Eleven impenetrable particles of unequal masses

Point particles of masses 3, 1, 3, 3, 3, 6, 1, 3, 4, 6 and 4 keep that order in a hard box of length 1. H = −Σ(1/mᵢ)∂ᵢ², and ψ vanishes at every contact, so this is a billiard in an 11-simplex. Bound its ground energy E, in units of π².

Bounds are rounded outwards (lower ones down, upper ones up). Percentages come from the printed bounds.

Equal masses m are free fermions with E = 506/m, and adding mass lowers E, so 253/3 ≤ E ≤ 506.

Let s₀, …, s₁₁ be the gaps. Their product φ is positive, and its local energy Hφ/φ, whose minimum is a lower bound (Barta), is 2/(3s₀s₁) + 2/(s₁s₂) + 2/(3s₂s₃) + 2/(3s₃s₄) + 2/(3s₄s₅) + 1/(3s₅s₆) + 2/(s₆s₇) + 2/(3s₇s₈) + 1/(2s₈s₉) + 1/(3s₉s₁₀) + 1/(2s₁₀s₁₁). Apply AM–GM with the weights (5, 7, 4, 4, 5, 2, 8, 3, 4, 3, 5)/50. The resulting monomial is least at s = (5, 12, 11, 8, 9, 7, 10, 11, 7, 7, 8, 5)/100, so π²E ≥ 8×50³/(5¹⁰·7²⁸·8²⁴·9¹²·10¹⁰·11²²·12²²·15¹⁰·16⁴·18³·20⁵)^(1/50), or E ≥ 114.8.

Dropping the kinetic energy of every (k + 1)-th particle turns it into a wall that may stand anywhere. A block between walls costs e/length², and by Hölder the blocks together cost at least (Σ∛e)³. Unequal blocks are triangles and tetrahedra, certified by finite elements. Their e and all cube roots are rounded down.

k | frozen particles | blocks' masses and e | cost
1 | 1, 3, 5, 7, 9, 11 | (1) 1; (3) 1/3; (6) 1/6; (3) 1/3; (6) 1/6 | (1 + 0.693 + 0.550 + 0.693 + 0.550)³ ≥ 42.36
1 | 2, 4, 6, 8, 10 | (3) 1/3; (3) 1/3; (3) 1/3; (1) 1; (4) 1/4; (4) 1/4 | (0.693 + 0.693 + 0.693 + 1 + 0.629 + 0.629)³ ≥ 81.57
2 | 1, 4, 7, 10 | (1, 3) 3.111; (3, 6) 1.214; (3, 4) 1.450; (4) 1/4 | (1.459 + 1.066 + 1.131 + 0.629)³ ≥ 78.67
2 | 2, 5, 8, 11 | (3) 1/3; (3, 3) 5/3; (6, 1) 2.475; (4, 6) 1.031 | (0.693 + 1.185 + 1.352 + 1.010)³ ≥ 76.22
2 | 3, 6, 9 | (3, 1) 3.111; (3, 3) 5/3; (1, 3) 3.111; (6, 4) 1.031 | (1.459 + 1.185 + 1.459 + 1.010)³ ≥ 133.6
3 | 1, 5, 9 | (1, 3, 3) 7.330; (6, 1, 3) 5.925; (6, 4) 1.031 | (1.942 + 1.809 + 1.010)³ ≥ 107.9
3 | 2, 6, 10 | (3) 1/3; (3, 3, 3) 14/3; (1, 3, 4) 6.752; (4) 1/4 | (0.693 + 1.671 + 1.890 + 0.629)³ ≥ 116.4
3 | 3, 7, 11 | (3, 1) 3.111; (3, 3, 6) 3.752; (3, 4, 6) 3.419 | (1.459 + 1.553 + 1.506)³ ≥ 92.22
3 | 4, 8 | (3, 1, 3) 7.028; (3, 6, 1) 6.416; (4, 6, 4) 3.132 | (1.915 + 1.858 + 1.463)³ ≥ 143.5

Each particle moves in k of its k + 1 rows, so E ≥ 42.36 + 81.57 ≥ 123.9, E ≥ (78.67 + 76.22 + 133.6)/2 ≥ 144.2 and E ≥ (107.9 + 116.4 + 92.22 + 143.5)/3 ≥ 153.3. From above, try Πsᵃ, with a power a for each gap.

gap | adjacent Σ1/m | a | Σ(1/m)/(2a − 1) | mean s
s₀ | 1/3 | 5/4 | 2/9 | 3.5/46.5 = 0.075
s₁ | 1/3 + 1 = 4/3 | 7/4 | 8/15 | 4.5/46.5 = 0.097
s₂ | 1 + 1/3 = 4/3 | 7/4 | 8/15 | 4.5/46.5 = 0.097
s₃ | 1/3 + 1/3 = 2/3 | 3/2 | 1/3 | 4/46.5 = 0.086
s₄ | 1/3 + 1/3 = 2/3 | 3/2 | 1/3 | 4/46.5 = 0.086
s₅ | 1/3 + 1/6 = 1/2 | 5/4 | 1/3 | 3.5/46.5 = 0.075
s₆ | 1/6 + 1 = 7/6 | 7/4 | 7/15 | 4.5/46.5 = 0.097
s₇ | 1 + 1/3 = 4/3 | 7/4 | 8/15 | 4.5/46.5 = 0.097
s₈ | 1/3 + 1/4 = 7/12 | 5/4 | 7/18 | 3.5/46.5 = 0.075
s₉ | 1/4 + 1/6 = 5/12 | 5/4 | 5/18 | 3.5/46.5 = 0.075
s₁₀ | 1/6 + 1/4 = 5/12 | 5/4 | 5/18 | 3.5/46.5 = 0.075
s₁₁ | 1/4 | 1 | 1/4 | 3/46.5 = 0.065

With Σ(2a + 1) = 46.5 and the fourth column's sum, Dirichlet's integral gives π²E ≤ 45.5×44.5×(269/60)/4. A polynomial factor improves on it:

degree | terms | E ≤ | excess over 153.3 | time
0 | 1 | 230.0 | 50% | 9 ms
1 | 12 | 226.2 | 48% | 10 ms
2 | 78 | 208.8 | 36% | 30 ms
3 | 364 | 203.7 | 33% | 0.4 s

So 153.3 ≤ E ≤ 203.7, where the lower bound is that of k = 3. The last trial state has the mean gaps (0.067, 0.103, 0.103, 0.084, 0.083, 0.075, 0.100, 0.104, 0.079, 0.071, 0.071, 0.060).